Lower bounds from smaller clusters, for α α K⁻ π⁻ μ⁻

Five point charges move in continuous three-dimensional space, with H = Σ pᵢ²/2mᵢ + Σᵢ<ⱼ qᵢqⱼ/rᵢⱼ and ħ = 1. Particles 1 to 5 are α, α, K⁻, π⁻, μ⁻, with charges +2, +2, −1, −1, −1 and masses 35.28, 35.28, 4.672, 1.321, 1 in muon masses, so that energies are in muonic hartree. Only Coulomb forces act, and nothing decays. E is the bottom of the spectrum, at zero total momentum, with identical particles symmetric in space. Labels such as 13 name groups of particles. Bound E by splitting H.

Bounds are rounded outwards (lower ones down, upper ones up), with each ν in the sums over pairs rounded down. Gaps, and percentages of them, come from the printed numbers.

If H is split into pieces, E is at least the sum of their ground energies. An attraction −g/r with kinetic energy νk²/2, where the momentum k is conjugate to the separation, has the ground energy −g²/(2ν). An isolated pair has ν = 1/mᵢ + 1/mⱼ:
attracting pairs | g | ν | energy alone
13, 23 | 2 | 1/35.28 + 1/4.672 | −8.251
14, 24 | 2 | 1/35.28 + 1/1.321 | −2.547
15, 25 | 2 | 1/35.28 + 1 | −1.945

Drop the repulsions (12, 34, 35, 45) and divide each particle's kinetic energy equally among its attractions. Rounded down, the pairs get ν₁₃ = ν₂₃ = 0.1164; ν₁₄ = ν₂₄ = 0.3879; ν₁₅ = ν₂₅ = 0.5094, so E ≥ −½[2 × 4/0.1164 + 2 × 4/0.3879 + 2 × 4/0.5094] ≥ −52.529. Better, particle 1 gives all to 13; 2 gives all to 23; 3 gives 0.5 to 13 and 0.5 to 23; 4 gives 0.5 to 14 and 0.5 to 24; 5 gives 0.5 to 15 and 0.5 to 25. Then ν₁₃ = ν₂₃ = 0.1353; ν₁₄ = ν₂₄ = 0.3785; ν₁₅ = ν₂₅ = 0.5, and E ≥ −½[2 × 4/0.1353 + 2 × 4/0.3785 + 2 × 4/0.5] ≥ −48.132.

At zero total momentum p₁ can be eliminated, and any combination Σcₙpₙ with cⱼ − cᵢ = 1 (and c₁ = 0) is conjugate to the separation of i and j. A semidefinite program picks
k₁₃ = 0.382p₂ + p₃ + 0.225p₄ + 0.227p₅, ν₁₃ = 0.1742
k₁₄ = 0.068p₂ + 0.04p₃ + p₄ + 0.044p₅, ν₁₄ = 0.412
k₁₅ = 0.042p₂ + 0.025p₃ + 0.027p₄ + p₅, ν₁₅ = 0.528
k₂₃ = −0.382p₂ + 0.618p₃ − 0.158p₄ − 0.155p₅, ν₂₃ = 0.1742
k₂₄ = −0.068p₂ − 0.028p₃ + 0.932p₄ − 0.024p₅, ν₂₄ = 0.412
k₂₅ = −0.042p₂ − 0.017p₃ − 0.015p₄ + 0.958p₅, ν₂₅ = 0.528
To three decimals, Σνk² is 0.057p₂² + 0.242p₃² + 0.784p₄² + 1.027p₅² + 0.057p₂·p₃ + 0.057p₂·p₄ + 0.057p₂·p₅ + 0.057p₃·p₄ + 0.057p₃·p₅ + 0.057p₄·p₅, and twice the kinetic energy is 0.057p₂² + 0.242p₃² + 0.785p₄² + 1.028p₅² + 0.057p₂·p₃ + 0.057p₂·p₄ + 0.057p₂·p₅ + 0.057p₃·p₄ + 0.057p₃·p₅ + 0.057p₄·p₅. Unrounded, the latter minus the former is positive semidefinite. So E ≥ −½[2 × 4/0.1742 + 2 × 4/0.412 + 2 × 4/0.528] ≥ −40.247.

A triple can also keep part of a repulsion. Each takes a positive part of the kinetic form, which fixes its three ν (rounded here, with their shares of the isolated values; the rest of each is spent in triples that lack that pair). Its energy is at least inf (hφ)/φ for its Hamiltonian h and any φ > 0 (Barta). Here log φ is a polynomial of 255 terms in compactified distances, and Bernstein expansions verify the infimum. With optimized shares:
134 (and likewise 234): potential −0.2/r₁₃ − 0.5/r₁₄ + 0.5/r₃₄, with ν₁₃ = 0.02136 (8.8%), ν₁₄ = 0.13350 (17%), ν₃₄ = 0.04806 (4.9%). Its pair 13 alone would have −0.9363, and the triple is above −0.9488.
135 (and likewise 235): potential −0.18/r₁₃ − 0.52/r₁₅ + 0.5/r₃₅, with ν₁₃ = 0.01962 (8.1%), ν₁₅ = 0.16244 (16%), ν₃₅ = 0.06916 (5.7%). Its pair 15 alone would have −0.8323, and the triple is above −0.8556.
145 (and likewise 245): potential −0.42/r₁₄ − 0.48/r₁₅ + 0.5/r₄₅, with ν₁₄ = 0.1094 (14%), ν₁₅ = 0.1429 (14%), ν₄₅ = 0.1367 (7.8%). Its pair 14 alone would have −0.8062, and the triple is above −0.8124.
123: potential −1.62/r₁₃ − 1.62/r₂₃ + 1.96/r₁₂, with ν₁₃ = 0.1977 (82%), ν₂₃ = 0.1977 (82%), ν₁₂ = 0.0020 (3.5%). Its pair 13 alone would have −6.637, and the triple is above −6.6712.
124: potential −1.08/r₁₄ − 1.08/r₂₄ + 1.24/r₁₂, with ν₁₄ = 0.3871 (49%), ν₂₄ = 0.3871 (49%), ν₁₂ < 0.0001. Its pair 14 alone would have −1.507, and the triple is above −1.6152.
125: potential −1/r₁₅ − 1/r₂₅ + 0.8/r₁₂, with ν₁₅ = 0.5059 (49%), ν₂₅ = 0.5059 (49%), ν₁₂ < 0.0001. Its pair 15 alone would have −0.9883, and the triple is above −1.4178.
So E ≥ −2 × 0.9488 − 2 × 0.8556 − 2 × 0.8124 − 6.6712 − 1.6152 − 1.4178 ≥ −14.938.

From above, 300 correlated Gaussians give E ≤ −11.594, in ball arithmetic. Relative to that energy:
pieces | E ≥ | gap | seconds
pairs, equal shares | −52.529 | 353% | –
pairs, tuned shares | −48.132 | 315% | –
pairs, mixed momenta | −40.247 | 247% | 0.05
triples | −14.938 | 29% | 190
Thus −14.938 ≤ E ≤ −11.594, from the row for triples. Triples close 88% of the gap that pairs leave.

The rest is uncertified. The triples' own trial energies add up to −14.768, so up to about 5.1% of their gap comes from bounding them, and the rest from the splitting. With the repulsions dropped, the best triples would give about −38.5. In the Gaussian state the repulsion is 2.86 (12), 0.796 (34), 0.858 (35) and 1.01 (45), or 19% of the pairs' gap of 28.653. Each triple's mean in that state exceeds its bound. The last column is the loss, relative to |E|, of the best splitting without that triple and its copies.
triple | mean | excess, over all copies | loss without it
134 (×2) | −0.6153 | 0.6670 | 5.0%
135 (×2) | −0.4652 | 0.7808 | 4.3%
145 (×2) | −0.2515 | 1.1218 | 4.6%
123 | −6.3954 | 0.2758 | 91%
124 | −1.3951 | 0.2201 | 18%
125 | −1.1402 | 0.2776 | 10%

The relaxations' optimal ⟨1/r⟩, beside the Gaussian state's:
pairs | coupling | pairs' optimum | triples' optimum | Gaussians
12 | +4 | dropped | 1.1 | 0.714
13, 23 | −2 | 11.5 | 4.8 | 4.46
14, 24 | −2 | 4.85 | 2.1 | 1.55
15, 25 | −2 | 3.79 | 1.8 | 1.17
34 | +1 | dropped | 0.29 | 0.796
35 | +1 | dropped | 0.31 | 0.858
45 | +1 | dropped | 0.34 | 1.01